Delsarte–Yudin bounds for 40 axes on ℝP² with the harmonic contact repulsion max(0, 1 − r/0.8)²

N = 40 undirected axes in ℝ³ act as classical particles. Two at an angle θ have the distance r = sin θ. The energy E sums max(0, 1 − r/0.8)² over all 780 pairs, and E₀ is its minimum. Particles may coincide.

Bounds are rounded outwards (lower ones down, upper ones up). Gaps and the slack on the trial come from the printed bounds, and shares of the slack are rounded so that they add up.

Write max(0, 1 − r/0.8)² as f(t), with t = cos²θ. The zonal polynomials of ℝP² are P₁ = (3t − 1)/2, P₂ = (35t² − 30t + 3)/8, P₃ = (231t³ − 315t² + 105t − 5)/16, P₄ = (6435t⁴ − 12012t³ + 6930t² − 1260t + 35)/128, P₅ = (46189t⁵ − 109395t⁴ + 90090t³ − 30030t² + 3465t − 63)/256, … By the addition theorem, each structure factor S_k = 1 + (1/20) Σ_pairs P_k(t) is a sum of squares. For h = Σ c_k P_k,
E = 800 c₀ − 20 h(1) + Σ_pairs (f − h) + 20 Σ_(k≥1) c_k S_k,
so E₀ ≥ 800 c₀ − 20 h(1) if h ≤ f and c₁, c₂, … ≥ 0. Numerically f = 0.0575 + 0.229 P₁ + 0.238 P₂ + 0.145 P₃ + 0.0675 P₄ + 0.0428 P₅ + 0.0353 P₆ + 0.0243 P₇ + 0.0170 P₈ + … No coefficient with 1 ≤ k ≤ 20 is below −10⁻⁵.

Linear programs find h, and interval arithmetic proves h ≤ f. The dual optimum (uncertified) gives a particle w partners at each contact point t, and its first negative S_k shows the least degree worth trying next. Up to degree 1 nothing beats h = 0 noticeably.
degree | t (w) with w ≥ 0.01 | f(t) | lower bound | next S_k ≤ −0.002 (k ≤ 30) | seconds
2 | 0 (17.3), 0.568 (21.7) | 0, 0.032 | 13.7 | S₃ = −11 | 0.04
3 | 0.108 (25.3), 0.698 (13.7) | 0, 0.098 | 27.02 | S₄ = −8.6 | 0.05
4 | 0 (4.1), 0.077 (14.4), 0.407 (13.2), 0.807 (7.3) | 0, 0, 0.001, 0.203 | 29.915 | S₅ = −0.30 | 0.08
5 | 0 (3.1), 0.07 (15.4), 0.408 (13.4), 0.808 (7.2) | 0, 0, 0.001, 0.205 | 29.916 | S₆ = −3.9 | 0.08
7 | 0 (7.3), 0.127 (13.6), 0.437 (10.4), 0.71 (3.4), 0.845 (4.3) | 0, 0, 0.004, 0.107, 0.258 | 30.298 | S₉ = −3.9 | 0.07
9 | 0.01 (9.2), 0.149 (12.3), 0.449 (9.7), 0.678 (2.7), 0.837 (5) | 0, 0, 0.005, 0.084, 0.245 | 30.316 | S₁₀ = −1.4 | 0.07
12 | 0 (5.7), 0.044 (4.9), 0.158 (11), 0.444 (9.3), 0.649 (2.9), 0.835 (5.3) | 0, 0, 0, 0.005, 0.067, 0.242 | 30.3282 | S₁₃ = −3.0 | 0.08
30 | 0.004 (5.9), …, 0.603 (1.1), 0.677 (0.65), 0.757 (1.4), 0.84 (4.6) | 0, …, 0.045, 0.084, 0.147, 0.25 | 30.3490 | – | 0.2

The best of 300 descents has, numerically, the point group D2h, 15 kinds of site and the Delaunay coordinations 5 (×8), 6 (×30), 7 (×2), with t from 0 to 0.873. Its S_k start 0.00019, 8.5×10⁻⁵, 0.00012, 0.0045, 0.0016, 0.027, 0.10, 5.2. Its verified energy gives 30.3490 ≤ E₀ ≤ 30.4178. Random positions average 44.89, so the correlation energy (the amount that the upper bound saves) is 14.47. Relative to the correlation energy, the gap is 116% at degree 2, 23% at 3, 3.5% at 4, 3.5% at 5, 0.83% at 7, 0.70% at 9, 0.62% at 12 and 0.48% at 30.

A short certificate is exactly
h = 0.055264 + 0.21866 P₁ + 0.22195 P₂ + 0.12239 P₃ + 0.04291 P₄ + 0.01859 P₅ + 0.01159 P₆ + 0.00306 P₇ + 0.00039 P₉,
with h ≤ f proved on 23 subintervals. It has h(1) = 0.694804 against f(1) = 1, so E₀ ≥ 30.315. Its slack on the trial is 0.103. From unrounded values, the S_k supply 27.3% of that, including S₄ (3.7%), S₆ (6.0%), S₇ (6.0%) and S₉ (9.5%). The table shares out the rest, assigning the trial's pairs to the nearest local minimum of f − h.
t | P₁, P₂, P₃, P₄, P₅, P₆, P₇, P₉ | f | h | pairs | share of slack
0.01 | −0.485, 0.338, −0.249, 0.18, −0.122, 0.071, −0.025, 0.052 | 0 | −0.000004 | 204 | 7.5%
0.149 | −0.277, −0.087, 0.276, −0.277, 0.133, 0.057, −0.188, −0.096 | 0 | −0.000003 | 234 | 30.2%
0.449 | 0.174, −0.427, −0.028, 0.317, −0.038, −0.254, 0.081, −0.112 | 0.005203 | 0.005203 | 187 | 28.2%
0.678 | 0.517, −0.156, −0.413, −0.138, 0.239, 0.268, −0.027, −0.145 | 0.084499 | 0.084497 | 40 | 3.1%
0.838 | 0.757, 0.305, −0.142, −0.389, −0.357, −0.119, 0.155, 0.244 | 0.246894 | 0.246894 | 115 | 3.7%

The same h gives E₀ ≥ 0.027632N² − 0.347402N for every N.
N | lower | upper
38 | 26.699 | 26.833
39 | 28.4795 | 28.5732
40 | 30.315 | 30.4178
41 | 32.205 | 32.317
42 | 34.151 | 34.282